Positive operators on three qubits: is AB + BA ≥ 0?

X, Y, Z are Pauli matrices, and a string is a product of them. Show that A and B are nonnegative, and decide whether AB + BA ≥ 0, as it would be for numbers.
  (a) A = 9 + 3X₁X₂ + 4Z₁Z₂ + 3X₁X₃; B = 7 − 2Z₁ + 4X₂ − Z₁X₃
  (b) A = 7 − 2X₁X₂ − 4Z₁Z₂ − 3X₁X₃; B = 4 − Z₁ − X₂ − Z₁X₃
  (c) A = 4 − X₁X₂ − Z₁Z₂ + 2X₁X₃; B = 5 + 2Z₁ + 2X₂ + Z₁X₃
  (d) A = 5 − 2X₁X₂ − Z₁Z₂ + X₁X₃; B = 9 + 3Z₁ + 3X₂ + 2Z₁X₃

Bounds are rounded outwards (lower ones down, upper ones up).

(a) A sum Σ aP of mutually anticommuting strings squares to Σ a², so it is at least −√(Σ a²). Splitting the terms into such groups,
  4Z₁Z₂ + 3X₁X₃ ≥ −√(16 + 9) = −5
  3X₁X₂ ≥ −3
and A ≥ 1. Likewise
  −2Z₁ + 4X₂ − Z₁X₃ ≥ −7 (term by term)
and B ≥ 0. If A and B commuted, that would settle it. But AB − BA = 12iY₁X₂ + 6iY₁X₂X₃ + 32iZ₁Y₂ + 12iY₁X₃ + 6iY₁.

Anticommuting pairs drop out of the symmetric product: AB + BA = 126 + 24X₁ + 42X₁X₂ − 16Z₂ − 8Z₂X₃ + 56Z₁Z₂ + 24X₁X₂X₃ + 42X₁X₃ − 36Z₁ + 72X₂ − 18Z₁X₃. The question is whether M = AB + BA = 126 + 2H is nonnegative, where H = 12X₁ + 21X₁X₂ − 8Z₂ − 4Z₂X₃ + 28Z₁Z₂ + 12X₁X₂X₃ + 21X₁X₃ − 18Z₁ + 36X₂ − 9Z₁X₃.

Take these blocks side by side (unnormalized, with Z = 1 on ↑):
  2|↑↑⟩ − 5|↑↓⟩ + 2|↓↑⟩ on sites 1 and 2, with ⟨X₁⟩ = 8/33, ⟨Z₁⟩ = 25/33, ⟨X₂⟩ = ⟨X₁X₂⟩ = −20/33, ⟨Z₂⟩ = −17/33, ⟨Z₁Z₂⟩ = −25/33
  |↑⟩ + |↓⟩ on site 3, with ⟨X₃⟩ = 1
A term's mean is the product of its parts' means in the blocks. This gives ⟨H⟩ = 12·(8/33) + 21·(−20/33) − 8·(−17/33) − 4·(−17/33) + 28·(−25/33) + 12·(−20/33) + 21·(8/33) − 18·(25/33) + 36·(−20/33) − 9·(25/33) = −2287/33 ≤ −69.3030. Then ⟨M⟩ = 126 + 2·(−2287/33) = −416/33 ≤ −12.6060, so the inequality is false. M's least eigenvalue (uncertified) is about −13.531.

(b) Grouping the terms,
  −4Z₁Z₂ − 3X₁X₃ ≥ −√(16 + 9) = −5
  −2X₁X₂ ≥ −2
and A ≥ 0. Likewise
  −Z₁ − X₂ − Z₁X₃ ≥ −3 (term by term)
and B ≥ 1. But AB − BA = −4iY₁X₂ − 4iY₁X₂X₃ + 8iZ₁Y₂ − 6iY₁X₃ − 6iY₁.

Now AB + BA = 56 + 4X₁ − 16X₁X₂ + 8Z₂ + 8Z₂X₃ − 32Z₁Z₂ + 6X₁X₂X₃ − 24X₁X₃ − 14Z₁ − 14X₂ − 14Z₁X₃. The question is whether M = AB + BA = 56 + 2H is nonnegative, where H = 2X₁ − 8X₁X₂ + 4Z₂ + 4Z₂X₃ − 16Z₁Z₂ + 3X₁X₂X₃ − 12X₁X₃ − 7Z₁ − 7X₂ − 7Z₁X₃.

Take these blocks side by side:
  4|↑↑⟩ + 2|↑↓⟩ + |↓↑⟩ + 2|↓↓⟩ on sites 1 and 2, with ⟨X₁⟩ = 16/25, ⟨Z₁⟩ = ⟨Z₁Z₂⟩ = 3/5, ⟨X₂⟩ = ⟨X₁X₂⟩ = 4/5, ⟨Z₂⟩ = 9/25
  |↑⟩ + |↓⟩ on site 3, with ⟨X₃⟩ = 1
This gives ⟨H⟩ = 2·(16/25) − 8·(4/5) + 4·(9/25) + 4·(9/25) − 16·(3/5) + 3·(4/5) − 12·(16/25) − 7·(3/5) − 7·(4/5) − 7·(3/5) = −31.12. Then ⟨M⟩ = 56 + 2·(−31.12) = −6.24, so the inequality is false. M's least eigenvalue is about −6.412.

(c) Grouping the terms,
  −Z₁Z₂ + 2X₁X₃ ≥ −√(1 + 4) = −√5
  −X₁X₂ ≥ −1
and A ≥ 3 − √5 ≥ 0.76. Likewise
  2Z₁ + 2X₂ + Z₁X₃ ≥ −5 (term by term)
and B ≥ 0. But AB − BA = 4iY₁X₂ + 2iY₁X₂X₃ − 4iZ₁Y₂ − 8iY₁X₃ − 4iY₁.

Now AB + BA = 40 − 4X₁ − 10X₁X₂ − 4Z₂ − 2Z₂X₃ − 10Z₁Z₂ + 8X₁X₂X₃ + 20X₁X₃ + 16Z₁ + 16X₂ + 8Z₁X₃. The question is whether M = AB + BA = 40 + 2H is nonnegative, where H = −2X₁ − 5X₁X₂ − 2Z₂ − Z₂X₃ − 5Z₁Z₂ + 4X₁X₂X₃ + 10X₁X₃ + 8Z₁ + 8X₂ + 4Z₁X₃.

Take these blocks side by side:
  3|↑↑⟩ − 2|↑↓⟩ − 6|↓↑⟩ + 7|↓↓⟩ on sites 1 and 2, with ⟨X₁⟩ = −32/49, ⟨Z₁⟩ = −36/49, ⟨X₂⟩ = −48/49, ⟨Z₂⟩ = −4/49, ⟨X₁X₂⟩ = 33/49, ⟨Z₁Z₂⟩ = 9/49
  |↑⟩ + |↓⟩ on site 3, with ⟨X₃⟩ = 1
This gives ⟨H⟩ = −2·(−32/49) − 5·(33/49) − 2·(−4/49) + 4/49 − 5·(9/49) + 4·(33/49) + 10·(−32/49) + 8·(−36/49) + 8·(−48/49) + 4·(−36/49) = −1138/49 ≤ −23.2244. Then ⟨M⟩ = 40 + 2·(−1138/49) = −316/49 ≤ −6.4489, so the inequality is false. M's least eigenvalue is about −6.546.

(d) Grouping the terms,
  −Z₁Z₂ + X₁X₃ ≥ −√(1 + 1) = −√2
  −2X₁X₂ ≥ −2
and A ≥ 3 − √2 ≥ 1.58. Likewise
  3Z₁ + 3X₂ + 2Z₁X₃ ≥ −8 (term by term)
and B ≥ 1. But AB − BA = 12iY₁X₂ + 8iY₁X₂X₃ − 6iZ₁Y₂ − 6iY₁X₃ − 4iY₁.

Now AB + BA = 90 − 12X₁ − 36X₁X₂ − 6Z₂ − 4Z₂X₃ − 18Z₁Z₂ + 6X₁X₂X₃ + 18X₁X₃ + 30Z₁ + 30X₂ + 20Z₁X₃. The question is whether M = AB + BA = 90 + 2H is nonnegative, where H = −6X₁ − 18X₁X₂ − 3Z₂ − 2Z₂X₃ − 9Z₁Z₂ + 3X₁X₂X₃ + 9X₁X₃ + 15Z₁ + 15X₂ + 10Z₁X₃.

Take these blocks side by side:
  2|↑↑⟩ − |↑↓⟩ − 4|↓↑⟩ + 5|↓↓⟩ on sites 1 and 2, with ⟨X₁⟩ = −13/23, ⟨Z₁⟩ = −18/23, ⟨X₂⟩ = −22/23, ⟨Z₂⟩ = −3/23, ⟨X₁X₂⟩ = 14/23, ⟨Z₁Z₂⟩ = 6/23
  |↑⟩ + |↓⟩ on site 3, with ⟨X₃⟩ = 1
This gives ⟨H⟩ = −6·(−13/23) − 18·(14/23) − 3·(−3/23) − 2·(−3/23) − 9·(6/23) + 3·(14/23) + 9·(−13/23) + 15·(−18/23) + 15·(−22/23) + 10·(−18/23) = −1068/23 ≤ −46.4347. Then ⟨M⟩ = 90 + 2·(−1068/23) = −66/23 ≤ −2.8695, so the inequality is false. M's least eigenvalue is about −3.167.